Which excitation classes a density-matrix bound needs: thioketene (H₂CCS), (10e, 10o)

The model geometry is planar C2v, with these bond lengths in Å: C1–C2 1.31; C2–S 1.56; C1–H1, C1–H2 1.09. Angles: C1–C2–S 180°, H1–C1–C2 121°. H is the Coulomb Hamiltonian of 10 electrons in the 10 natural orbitals of a ¹A₁ CASSCF/cc-pVDZ solution, with 10 inner orbitals (7 a₁, 2 b₁, 1 b₂) kept full. This finite model is defined by its integrals in double precision, and its lower bounds say nothing about the continuum.

Orbitals (C2v labels; main atomic weights):
1 (a₁): σ(C–C, C–H); C1 2s 45%, C2 2p 22%, H 1s 17%
2 (a₁): σ(C–C, C–H); C1 2p 49%, H 1s 27%
3 (b₂): σ(C–H); C1 2p 55%, H 1s 40%
4 (b₁): π(C1–C2); C1 2p 55%, C2 2p 42%
5 (b₂): in-plane π(C2–S); S 3p 62%, C2 2p 35%
6 (b₂): in-plane π*(C2–S); C2 2p 57%, S 3p 37%
7 (b₁): π*(C1–C2); C2 2p 48%, C1 2p 43%
8 (a₁): σ*(C–C, C–H); C1 2s 45%, H 1s 44%
9 (b₂): σ*(C–H); H 1s 52%, C1 2p 41%
10 (a₁): σ*(C1–C2); C1 2p 42%, C2 2s 29%

The determinant Φ with occupations |2222200000⟩ lies at −474.3774 hartree. E is H's lowest singlet eigenvalue, in millihartree (mEh) from there, and −E will be called the correlation energy. If operators are sorted by whether each index is filled or empty in Φ, which classes tighten the lower bound?

Energy bounds are rounded outwards (lower ones down, upper ones up). The gaps and percentages that follow come from the printed numbers.

⟨H⟩ is linear in the one- and two-electron density matrices (the moments), so its minimum under conditions that every state obeys is a lower bound, here certified in interval arithmetic. The minimizing moments are called the optimum. With annihilators a, occupations n = a†a and their total N, ⟨B†B⟩ ≥ 0 for any linear combination B of monomials aa (D), a†a† (Q) or a†a (G). For aaa (T1) or a†aa (T2), the three-electron terms cancel in ⟨B†B + BB†⟩ ≥ 0. The moments are spin-invariant, and obey the sum rules ⟨X(N − 10)⟩ = ⟨XS_z⟩ = 0 for X = 1 or a†a.

Full CI (5,068 ¹A₁ functions) gives a state Ψ with the leading weights |2222200000⟩ 0.903, |2222020000⟩ 0.033, |2220202000⟩ 0.020, |2121201001⟩ 0.0052, |1221201100⟩ 0.0037, |2202200020⟩ 0.0032 and occupations 1.984, 1.976, 1.975, 1.939, 1.925, 0.080, 0.061, 0.022, 0.019, 0.019. Ψ proves E ≤ −127.488 and is numerically exact, so a lower bound's gap to that is its own slack. DQG gives E ≥ −154.0 in 0.4 s, a gap of 26.512 mEh, or 21% of the correlation energy.

Write o for an annihilator on the filled orbitals 1, 2, 3, 4 and 5, and v for one on the empty 6, 7, 8, 9 and 10. The column Φ has ⟨B†B⟩, or ⟨B†B + BB†⟩, in Φ for a monomial B on distinct spin orbitals. Moments are uncertified. Barring one class of monomials from the B of DQG gives:
class | monomials | Φ | E ≥ without it | factor on the gap
oo (D) | C(10,2) = 45 | 1 | −158.3 | ×1.16
ov (D) | 10×10 = 100 | 0 | −156.7 | ×1.10
vv (D) | C(10,2) = 45 | 0 | −158.8 | ×1.18
o†o† (Q) | C(10,2) = 45 | 0 | −162.1 | ×1.31
o†v† (Q) | 10×10 = 100 | 0 | −156.2 | ×1.08
v†v† (Q) | C(10,2) = 45 | 1 | −161.9 | ×1.30
o†o (G) | 10×10 = 100 | 0 | −579 | ×17.0
o†v (G) | 10×10 = 100 | 0 | −811 | ×25.8
v†o (G) | 10×10 = 100 | 1 | −675 | ×20.7
v†v (G) | 10×10 = 100 | 0 | −576 | ×16.9

Without vv, the optimum violates D, for example on orbitals 4 [π(C1–C2)], 7 [π*(C1–C2)] and 9 [σ*(C–H)]. Take B₁ = a₄↓a₄↑, B₂ = a₇↓a₇↑ and B₃ = a₉↓a₉↑.
rounded mean of | Ψ | optimum
B₁†B₁ = n₄↑n₄↓ | 0.961 | 0.953
B₂†B₂ = n₇↑n₇↓ | 0.022 | 0.024
B₃†B₃ = n₉↑n₉↓ | 0.004 | 0.004
B₁†B₂ = a†₄↑a†₄↓a₇↓a₇↑ | −0.144 | −0.151
B₁†B₃ = a†₄↑a†₄↓a₉↓a₉↑ | −0.003 | −0.028
B₂†B₃ = a†₇↑a†₇↓a₉↓a₉↑ | 0.001 | −0.010
For B = B₁ + 4B₂ + 4B₃, the last column gives ⟨B†B⟩ = 0.953 + 16×0.024 + 16×0.004 − 8×0.151 − 8×0.028 − 32×0.010 = −0.351, against 0.233 in Ψ.

Without o†o†, the optimum violates Q, for example on orbitals 5 [in-plane π(C2–S)] and 6 [in-plane π*(C2–S)]. Take B₁ = a†₆↑a†₆↓ and B₂ = a†₅↑a†₅↓.
rounded mean of | Ψ | optimum
B₁†B₁ = (1−n₆↑)(1−n₆↓) = 1 − n₆↑ − n₆↓ + n₆↑n₆↓ | 0.956 | 0.943
B₂†B₂ = (1−n₅↑)(1−n₅↓) = 1 − n₅↑ − n₅↓ + n₅↑n₅↓ | 0.036 | 0.028
B₁†B₂ = a₆↓a₆↑a†₅↑a†₅↓ = a†₅↑a†₅↓a₆↓a₆↑ | −0.184 | −0.197
In the last column the cross term's size exceeds the Cauchy–Schwarz limit √(0.943×0.028) = 0.162. For B = B₁ + 4B₂, ⟨B†B⟩ = 0.943 + 16×0.028 − 8×0.197 = −0.185, against 0.060 in Ψ.

Without o†v, the optimum violates G, for example on orbitals 2 [σ(C–C, C–H)], 4 [π(C1–C2)], 7 [π*(C1–C2)] and 10 [σ*(C1–C2)]. Take B₁ = a†₇↑a₄↑, B₂ = a†₄↓a₇↓ and B₃ = a†₂↑a₁₀↑.
rounded mean of | Ψ | optimum
B₁†B₁ = n₄↑(1−n₇↑) = n₄↑ − n₄↑n₇↑ | 0.967 | 0.892
B₂†B₂ = (1−n₄↓)n₇↓ = n₇↓ − n₄↓n₇↓ | 0.028 | 0.100
B₃†B₃ = (1−n₂↑)n₁₀↑ = n₁₀↑ − n₂↑n₁₀↑ | 0.006 | 0.097
B₁†B₂ = a†₄↑a₇↑a†₄↓a₇↓ = a†₄↑a†₄↓a₇↓a₇↑ | −0.144 | −0.300
B₁†B₃ = a†₄↑a₇↑a†₂↑a₁₀↑ = −a†₂↑a†₄↑a₁₀↑a₇↑ | −0.026 | −0.264
B₂†B₃ = a†₇↓a₄↓a†₂↑a₁₀↑ = −a†₂↑a†₇↓a₁₀↑a₄↓ | 0.006 | −0.002
For B = B₁ + 2B₂ + 2B₃, the last column gives ⟨B†B⟩ = 0.892 + 4×0.100 + 4×0.097 − 4×0.300 − 4×0.264 − 8×0.002 = −0.592, against 0.471 in Ψ.

Now add one three-index class to DQG. An eigenvalue is the least value of a condition's mean square over B with coefficients of norm 1, here at the DQG optimum (– if above −10⁻⁵).
class | monomials | Φ | eigenvalue | E ≥ | gap closed
ooo (T1) | C(10,3) = 120 | 1 | – | −154.0 | 0%
oov (T1) | C(10,2)×10 = 450 | 0 | −0.0069 | −148.5 | 21%
ovv (T1) | 10×C(10,2) = 450 | 0 | −0.0067 | −148.9 | 19%
vvv (T1) | C(10,3) = 120 | 1 | – | −154.0 | 0%
o†oo (T2) | 10×C(10,2) = 450 | 0 | −0.0037 | −153.6 | 1.5%
o†ov (T2) | 10×10×10 = 1000 | 0 | −0.0068 | −148.4 | 21%
o†vv (T2) | 10×C(10,2) = 450 | 1 | – | −154.0 | 0%
v†oo (T2) | 10×C(10,2) = 450 | 1 | – | −154.0 | 0%
v†ov (T2) | 10×10×10 = 1000 | 0 | −0.0065 | −148.6 | 20%
v†vv (T2) | 10×C(10,2) = 450 | 0 | −0.0026 | −153.9 | 0.4%

Within o†ov, the DQG optimum violates T2, for example on orbitals 4 [π(C1–C2)], 5 [in-plane π(C2–S)] and 6 [in-plane π*(C2–S)]. For B = a†₄↓a₆↑a₅↑ (braces are anticommutators), {B†, B} = (1−n₄↓)n₅↑n₆↑ + n₄↓(1−n₅↑)(1−n₆↑) = n₄↓ − n₄↓n₅↑ − n₄↓n₆↑ + n₅↑n₆↑ has the mean 0.0014 in Ψ, but −0.0018 in that optimum. Alone, this inequality gains next to nothing.

Two classes in the same B also bring their cross terms. The best six of the 21 pairs within T1 or T2:
pair | their separate shares | E ≥ | gap closed
o†ov with v†vv | 21% and 0.4% | −141.75 | 46%
o†oo with v†ov | 1.5% and 20% | −141.79 | 46%
oov with ovv | 21% and 19% | −143.82 | 38%
oov with vvv | 21% and 0% | −143.83 | 38%
o†vv with v†ov | 0% and 20% | −144.03 | 38%
o†ov with v†ov | 21% and 20% | −144.26 | 37%

Across o†ov and v†vv, the DQG optimum violates T2, for example on orbitals 3 [σ(C–H)], 4 [π(C1–C2)], 6 [in-plane π*(C2–S)] and 7 [π*(C1–C2)]. Take B₁ = a†₃↓a₆↑a₄↑ and B₂ = a†₆↓a₇↑a₆↑.
rounded mean of | Ψ | DQG
{B₁†, B₁} = (1−n₃↓)n₄↑n₆↑ + n₃↓(1−n₄↑)(1−n₆↑) = n₃↓ − n₃↓n₄↑ − n₃↓n₆↑ + n₄↑n₆↑ | 0.0280 | 0.0347
{B₂†, B₂} = n₆↑(1−n₆↓)n₇↑ + (1−n₆↑)n₆↓(1−n₇↑) | 0.0031 | 0.0004
{B₁†, B₂} = −[n₆↑ + (1−n₆↑)]a†₄↑a†₆↓a₇↑a₃↓ = −a†₄↑a†₆↓a₇↑a₃↓ | 0.0047 | 0.0089
In the last column the cross term's size exceeds the Cauchy–Schwarz limit √(0.0347×0.0004) = 0.0037. For B = B₁ − 3B₂, ⟨B†B + BB†⟩ = 0.0347 + 9×0.0004 − 6×0.0089 = −0.0151, against 0.0277 in Ψ. Alone, this 2×2 block gains next to nothing.

Across o†oo and v†ov, the DQG optimum violates T2, for example on orbitals 4 [π(C1–C2)], 5 [in-plane π(C2–S)], 6 [in-plane π*(C2–S)] and 7 [π*(C1–C2)]. Take B₁ = a†₅↓a₄↓a₄↑ and B₂ = a†₆↑a₇↑a₄↑.
rounded mean of | Ψ | DQG
{B₁†, B₁} = n₄↑n₄↓(1−n₅↓) + (1−n₄↑)(1−n₄↓)n₅↓ = n₅↓ + n₄↑n₄↓ − n₄↑n₅↓ − n₄↓n₅↓ | 0.0568 | 0.0511
{B₂†, B₂} = n₄↑(1−n₆↑)n₇↑ + (1−n₄↑)n₆↑(1−n₇↑) | 0.0026 | 0.0011
{B₁†, B₂} = [n₄↑ + (1−n₄↑)]a†₄↓a†₆↑a₇↑a₅↓ = a†₄↓a†₆↑a₇↑a₅↓ | 0.0067 | 0.0141
In the last column the cross term's size exceeds the Cauchy–Schwarz limit √(0.0511×0.0011) = 0.0075. For B = B₁ − 3B₂, ⟨B†B + BB†⟩ = 0.0511 + 9×0.0011 − 6×0.0141 = −0.0236, against 0.0400 in Ψ. Alone, this 2×2 block gains next to nothing.

From the best pair, classes are added according to the eigenvalue that they expose at the last optimum.
added | eigenvalue | spin-adapted operators | E ≥ | gap over −E | DQG gap closed | seconds
o†ov, v†vv | −0.0086 | 550 | −141.75 | 11% | 46% | 1.1
v†oo | −0.016 | 725 | −134.25 | 5.3% | 74% | 1.3
v†ov | −0.0022 | 1100 | −131.66 | 3.3% | 84% | 3.7
o†oo | −0.00077 | 1275 | −129.469 | 1.6% | 93% | 5.4
o†vv | −0.00021 | 1450 | −128.196 | 0.56% | 97% | 7.0
ooo, oov, ovv, vvv | not calculated | 1900 | −128.189 | 0.55% | 97% | 8.0

With 29% of the operators, o†ov and v†vv bring 47% of what all of T1 and T2 bring.